The ground-state spin of Mn₈ as an 8-site fragment of the triangular lattice

Sites 1, 2, 4, 7 are Mn⁴⁺ (s = 3/2); sites 3, 5, 6, 8 are Mn³⁺ (s = 2). H = Σ J Sᵢ·Sⱼ over 10 bonds (model values, cm⁻¹):
J = 20 on 1–2
J = 10 on 3–5, 3–6, 5–6, 5–8, 6–8
J = −10 on 1–3, 2–3, 4–5, 6–7
Without diagonalizing, which total spin from 0 to 14 has the least energy E(S)? M is the total Sᶻ.

Bounds are rounded outwards (lower ones down, upper ones up). Differences and the percentage come from the printed bounds.

Lieb–Mattis fails on the loop 1–2–3–1, with its 1 antiferromagnetic bond. A best collinear state turns 2, 4, 5, 6, 7 down and frustrates 2–3, 5–6, for an energy −365 + 2×70 = −225 and |M| = 3.

S(A) sums the spins on the sites A, and a ⊗ b → c gives the sizes of two spins and of their sum. In a coupled state Sᵢ acts as gᵢS(A) (projection theorem), with g = 1 at first. Joining A to B adds the energy K times the product S(A)·S(B), where K = Σ J gᵢgⱼ over the bonds between them:
  Align S(3,8) to 4: g = 1/2.
  Align S(4,6,7) to 5: g = 3/10 for s = 3/2 and 2/5 for s = 2, inner bonds −10×3 = −30.
  S₁ with S₂, 3/2 ⊗ 3/2 → 1: product (2 − 3.75 − 3.75)/2 = −2.75, K = 20, energy −55; g scales by 1/2 and 1/2.
  S(1,2) with S(3,8), 1 ⊗ 4 → 5: product (30 − 2 − 20)/2 = 4, K = −2×10×(1/2)×(1/2) = −5, energy −20; g scales by (2 + 4)/30 = 1/5 and 4/5.
  S(1,2,3,8) with S₅, 5 ⊗ 2 → 3: product (12 − 30 − 6)/2 = −12, K = 2×10×(2/5) = 8, energy −96; g scales by (30 − 12)/12 = 3/2 and −1/2.
  S(1,2,3,5,8) with S(4,6,7), 3 ⊗ 5 → 2: product (6 − 12 − 30)/2 = −18, K = 2×10×(2/5)×(3/5) − 10×(−1/2)×(3/10) + 10×(−1/2)×(2/5) = 4.3, energy −77.4.
So min E ≤ −30 − 55 − 20 − 96 − 77.4 = −278.4, with S = 2. A matrix-product state certifies E(3) ≤ −283.12. Any sector with a lower bound above that is out.

Split H − 40M into solvable pieces, whose minima add up to a lower bound. M′ is a piece's own M:
  20 S₁·S₂ − 40M′ is least at 3/2 ⊗ 3/2 → 1: 20×(−2.75) − 40×1 = −95
  −10 S₁·S₃ is least at 3/2 ⊗ 2 → 7/2: 10×(−3) = −30; likewise S₂·S₃
  −10 S₄·S₅ is least at 3/2 ⊗ 2 → 7/2: 10×(−3) = −30; likewise S₆·S₇
  2.5 S₅·S(3,8) − 10M′ is least at 2 ⊗ 4 → 3: 2.5×(−7) − 10×3 = −47.5; likewise S₆·S(3,8)
  2.5 S(3,5,6)² − 10M′ is least at spin 1: 2.5×2 − 10×1 = −5
  2.5 S(5,6,8)² − 10M′ is least at spin 1: 2.5×2 − 10×1 = −5
  2.5 S(3,8)·S(5,6) − 10M′ is least at 4 ⊗ 4 → 3: 2.5×(−14) − 10×3 = −65
Bonds in several pieces get their full J: 5 + 2×2.5 = 10 on 3–5, 5–8; 2×5 = 10 on 5–6 (and bonds equivalent by symmetry). The pieces' fields total 40 on 1, 2; 4×10 = 40 on 3, 5, 6, 8; 0 on 4, 7. The field missing on single spins costs at most 2×40×(3/2) = 120. Subtract the squares' s(s+1) terms, 90. The sum is −95 − 2×30 − 2×30 − 2×47.5 − 5 − 5 − 65 − 120 − 90 = −595, so at M = S, E(S) ≥ −595 + 40S. That reaches −283.12 at S ≈ 7.80, and excludes S ≥ 8.

A moment bound minimizes ⟨H⟩ requiring only ⟨O†O⟩ ≥ 0 for spin polynomials O of a given degree (at degree 3, scalars and vectors on connected sites), and that S² acts as S(S+1) in the moments used. Optimality adds two facts about a sector's lowest state: ⟨[H, Sᵢ·Sⱼ×Sₖ]⟩ = 0, and ⟨[O, [H, O]]⟩ ≥ 0 for O = Σ c Sᵢ·Sⱼ. Certified bounds on E(S) (costs are for S = 3), with a dash where one wasn't run:
S | multiplets | degree 1 (14 moments, <0.1 s) ≥ | degree 2 (168, 0.1 s) ≥ | + optimality (168, 0.2 s) ≥ | + degree 3 (511, 0.5 s) ≥ | trial ≤
0 | 600 | −357.00 | −280.38 | – | – | –
1 | 1684 | −363.01 | −283.96 | −283.84 | −282.91 | −281.25
2 | 2456 | −364.82 | −285.83 | −285.71 | −284.63 | −282.45
3 | 2810 | −359.68 | −283.48 | −283.44 | −283.14 | −283.12
4 | 2750 | −348.91 | −271.62 | −271.39 | −269.50 | −266.32
5 | 2375 | −335.13 | −255.72 | – | – | –
6 | 1833 | −318.11 | −235.43 | – | – | –
7 | 1268 | −297.59 | −210.42 | – | – | –
The spins not listed are already excluded.

Degree 1 removes none; degree 2 removes S = 0 and 4 to 7; optimality removes none; degree 3 removes S = 1. E(3) is enclosed to 0.02 cm⁻¹ (0.0071% of 283.12). The bounds don't decide between S = 2 and 3. The trial energy for S = 2 is 0.67 cm⁻¹ above that for 3, and E(2) is enclosed to 2.18.

Uncertified mean ⟨Sᶻᵢ⟩ at M = S = 3 in the last relaxation (trial state in brackets): 0.00 (0.00) on {1,2}, −1.42 (−1.42) on {3}, 1.39 (1.39) on {4,7}, 1.53 (1.53) on {5,6}, −1.42 (−1.42) on {8}.